Ising model on the oblique lattice, with J₁, J₂, J₃, J₅ and h

The infinite oblique lattice consists of the integer points (x, y), with metric R² = 3x² + 2xy + 4y². Each site has a spin σ = ±1, and H = Σ J σᵢσⱼ − Σ h σᵢ, counting each pair once, with couplings labelled by symmetry class.

class | R² | example | pairs per site
1 | 3 | (0,0) to (1,0) | 1
2 | 4 | (0,0) to (0,1) | 1
3 | 5 | (1,0) to (0,1) | 1
5 | 12 | (2,0) to (0,1), no site at its midpoint | 1

Bound the ground-state energy per site, E₀, for (J₁, J₂, J₃, J₅, h) = (3, −2, −1, 1, 4), (4, 3, 2, −1, 2), (3, 2, 2, 1, 14), (2, 1, −1, −1, 5) and (4, 1, 1, 1, 1).

With spatial averages M = ⟨σ⟩ and C = ⟨σᵢσⱼ⟩, the energy per site is E = J₁C₁ + J₂C₂ + J₃C₃ + J₅C₅ − hM. An inequality that holds in every state of a small cluster can be averaged over all the cluster's symmetry images. That makes it a linear constraint on these moments in any configuration, periodic or not. Below, a, b, c, … are the values on a cluster's sites, in order, and brackets give the classes of their pairs. Each step adds a constraint that the last optimum violates, and minimizes E again. The steps were picked from a wider search, with the final certificate known.

For (3, −2, −1, 1, 4), E = −4M + 3C₁ − 2C₂ − C₃ + C₅. Term by term, E ≥ −11 at the moments (M, C₁, C₂, C₃, C₅) = (1, −1, 1, 1, −1).
On the pair a (0,0), b (1,0) [in class 1], L₁ = ⟨(1−a)(1−b)⟩ = 1 − 2M + C₁ ≥ 0. It was −2 at the last optimum; now linear programming gives E ≥ −7 at (0, −1, 1, 1, −1).
On the triangle a (0,0), b (1,0), c (0,1) [ab in class 1; ac in 2; bc in 3], ⟨(a+b−c)²⟩ = 3 + 2C₁ − 2C₂ − 2C₃ ≥ 1, as the sum is odd, so L₂ = 1 + C₁ − C₂ − C₃ ≥ 0. It was −2; now E ≥ −5 at (1, 1, 1, 1, −1).
On (2,0), (0,1) [in class 5], L₃ = ⟨(1−a)(1−b)⟩ = 1 − 2M + C₅ ≥ 0. It was −2, but (0, −1, 1, −1, −1) still reaches −5.
On (1,0), (2,0), (0,1) [ab in 1; ac in 3; bc in 5], (a+b+c)² ≥ 1 gives L₄ = 1 + C₁ + C₃ + C₅ ≥ 0. It was −2; now E ≥ −13/3 at (1/3, −1/3, 1, −1/3, −1/3).
The certificate is E + 13/3 = (4/3)L₁ + (4/3)L₂ + (2/3)L₃ + (1/3)L₄ + (2/3)(1 − C₂), in which no term is negative. From above, a search of periodic cells suggests σ = −1 only where x ≡ 0 mod 3 (3-site cell). Per cell 2 of 3, 0 of 3, 2 of 3 and 2 of 3 pairs are antiparallel, which matches the optimum, so E₀ = −13/3.
Relative to the ordering energy (a uniformly random configuration’s energy minus this one’s), 13/3, the gap went 154%, 62%, 15%, 15%, 0, and dropping one constraint reopens it to 62% (L₁), 62% (L₂), 15% (L₃) or 15% (L₄). For general couplings the multipliers are (J₁ + J₃ − 2J₅ + h)/3 on L₁, (2J₁ − 4J₃ + 2J₅ − h)/6 on L₂, (4J₅ + h − 2J₁ − 2J₃)/6 on L₃, (2J₁ + 2J₃ + 2J₅ − h)/6 on L₄ and (4J₃ + h − 2J₁ − 6J₂ − 2J₅)/6 on (1 − C₂). Varying h alone, the proof holds for 0 ≤ h ≤ 6. Above 6 the structure is beaten by σ = +1 everywhere, with moments (1, 1, 1, 1, 1).

For (4, 3, 2, −1, 2), E = −2M + 4C₁ + 3C₂ + 2C₃ − C₅. With L₁ to L₄, E ≥ −10 at (0, −1, −1, −1, 1).
On the sites of L₂, (a+b+c)² ≥ 1 gives L₅ = 1 + C₁ + C₂ + C₃ ≥ 0. It was −2; now E ≥ −6 at (0, −1, −1, 1, 1).
On the sites of L₄, (a+b−c)² ≥ 1 gives L₆ = 1 + C₁ − C₃ − C₅ ≥ 0. It was −2; now E ≥ −5 at (1/2, 0, −1, 0, 1).
On (0,0), (0,1) [in class 2], L₇ = ⟨(1−a)(1−b)⟩ = 1 − 2M + C₂ ≥ 0. It was −1; now E ≥ −14/3 at (1/3, −1/3, −1/3, −1/3, 1).
The certificate is E + 14/3 = (2/3)L₁ + (8/3)L₅ + (2/3)L₆ + (1/3)L₇ + (1/3)(1 − C₅). Take σ = −1 only where x − y ≡ 0 mod 3 (3-site cell). Per cell 2 of 3, 2 of 3, 2 of 3 and 0 of 3 pairs are antiparallel, which matches the optimum, so E₀ = −14/3.
Relative to the ordering energy, 14/3, the gap went 114%, 29%, 7.1%, 0, and dropping one constraint reopens it to 29% (L₁), 114% (L₅), 29% (L₆) or 7.1% (L₇). As C₁ = −1/3 + (1/3)L₁ + (1/3)L₅ + (1/3)L₆ − (1/3)L₇ − (1/3)(1 − C₅), any configuration within ε of E₀ has −1/3 − ε ≤ C₁ ≤ −1/3 + (1/2)ε.

For (3, 2, 2, 1, 14), E = −14M + 3C₁ + 2C₂ + 2C₃ + C₅. With L₁ to L₇, E ≥ −10 at (1, 1, 1, −1, 1).
On (1,0), (0,1) [in class 3], L₈ = ⟨(1−a)(1−b)⟩ = 1 − 2M + C₃ ≥ 0. It was −2; now E ≥ −22/3 at (1/3, −1/3, −1/3, −1/3, −1/3).
On the parallelogram a (0,0), b (1,0), c (−1,1), d (0,1) [ab, cd in 1; ad in 2; ac, bd in 3; bc in 5], ⟨(a+b+c+d−1)²⟩ = 5 − 8M + 4C₁ + 2C₂ + 4C₃ + 2C₅ ≥ 1, so L₉ = 2 − 4M + 2C₁ + C₂ + 2C₃ + C₅ ≥ 0. It was −4/3; now E ≥ −7 at (1/2, 0, 0, 0, 0).
The certificate is E + 7 = (5/2)L₁ + (3/4)L₃ + (7/4)L₇ + (3/2)L₈ + (1/4)L₉. Take σ = −1 only where x − y ≡ 0 mod 4 (4-site cell). Per cell 2 of 4, 2 of 4, 2 of 4 and 2 of 4 pairs are antiparallel, which matches the optimum, so E₀ = −7.
Relative to the ordering energy, 7, the gap went 43%, 4.8%, 0, and dropping one constraint reopens it to 24% (L₁), 14% (L₃), 43% (L₇), 43% (L₈) or 4.8% (L₉). The simpler choice of σ = −1 only where x − y ≡ 0 mod 3 (3-site cell) has moments (1/3, −1/3, −1/3, −1/3, 1), so the certificate's nonzero term is L₃ = 4/3, and it lies (3/4)·(4/3) = 1 above the lower bound.

For (2, 1, −1, −1, 5), E = −5M + 2C₁ + C₂ − C₃ − C₅. With L₁ to L₉, E ≥ −4 at (1, 1, 1, 1, 1).
The certificate is E + 4 = (3/2)L₁ + (1/2)L₆ + L₇ + (1/2)(1 − C₃) + (1/2)(1 − C₅). Take σ = +1 everywhere. Per cell 0 of 1, 0 of 1, 0 of 1 and 0 of 1 pairs are antiparallel, which matches the optimum, so E₀ = −4.
Relative to the ordering energy, 4, dropping one constraint reopens the gap to 8.3% (L₁), 25% (L₆) or 50% (L₇). For general couplings the multipliers are (h − 2J₂)/2 on L₁, (2J₁ + 2J₂ − h)/2 on L₆, J₂ on L₇, (h − 2J₁ − 2J₂ − 2J₃)/2 on (1 − C₃) and (h − 2J₁ − 2J₂ − 2J₅)/2 on (1 − C₅). Varying h alone, the proof holds for 4 ≤ h ≤ 6. Below 4 the structure is beaten by σ = −1 only where x + y ≡ 0 mod 2 (2-site cell), with moments (0, −1, −1, 1, −1).

For (4, 1, 1, 1, 1), E = −M + 4C₁ + C₂ + C₃ + C₅. With L₁ to L₉, E ≥ −5 at (0, −1, −1, 1, −1).
The certificate is E + 5 = (1/2)L₄ + (1/4)L₉ + 3(1 + C₁) + (3/4)(1 + C₂) + (1/4)(1 + C₅). Take σ = −1 only where x + y ≡ 0 mod 2 (2-site cell). Per cell 2 of 2, 2 of 2, 0 of 2 and 2 of 2 pairs are antiparallel, which matches the optimum, so E₀ = −5.
As M = (1/2)L₄ − (1/4)L₉ + (1/4)(1 + C₂) − (1/4)(1 + C₅), any configuration within ε of E₀ has −ε ≤ M ≤ ε.

The searches whose results were kept took 0.3 s.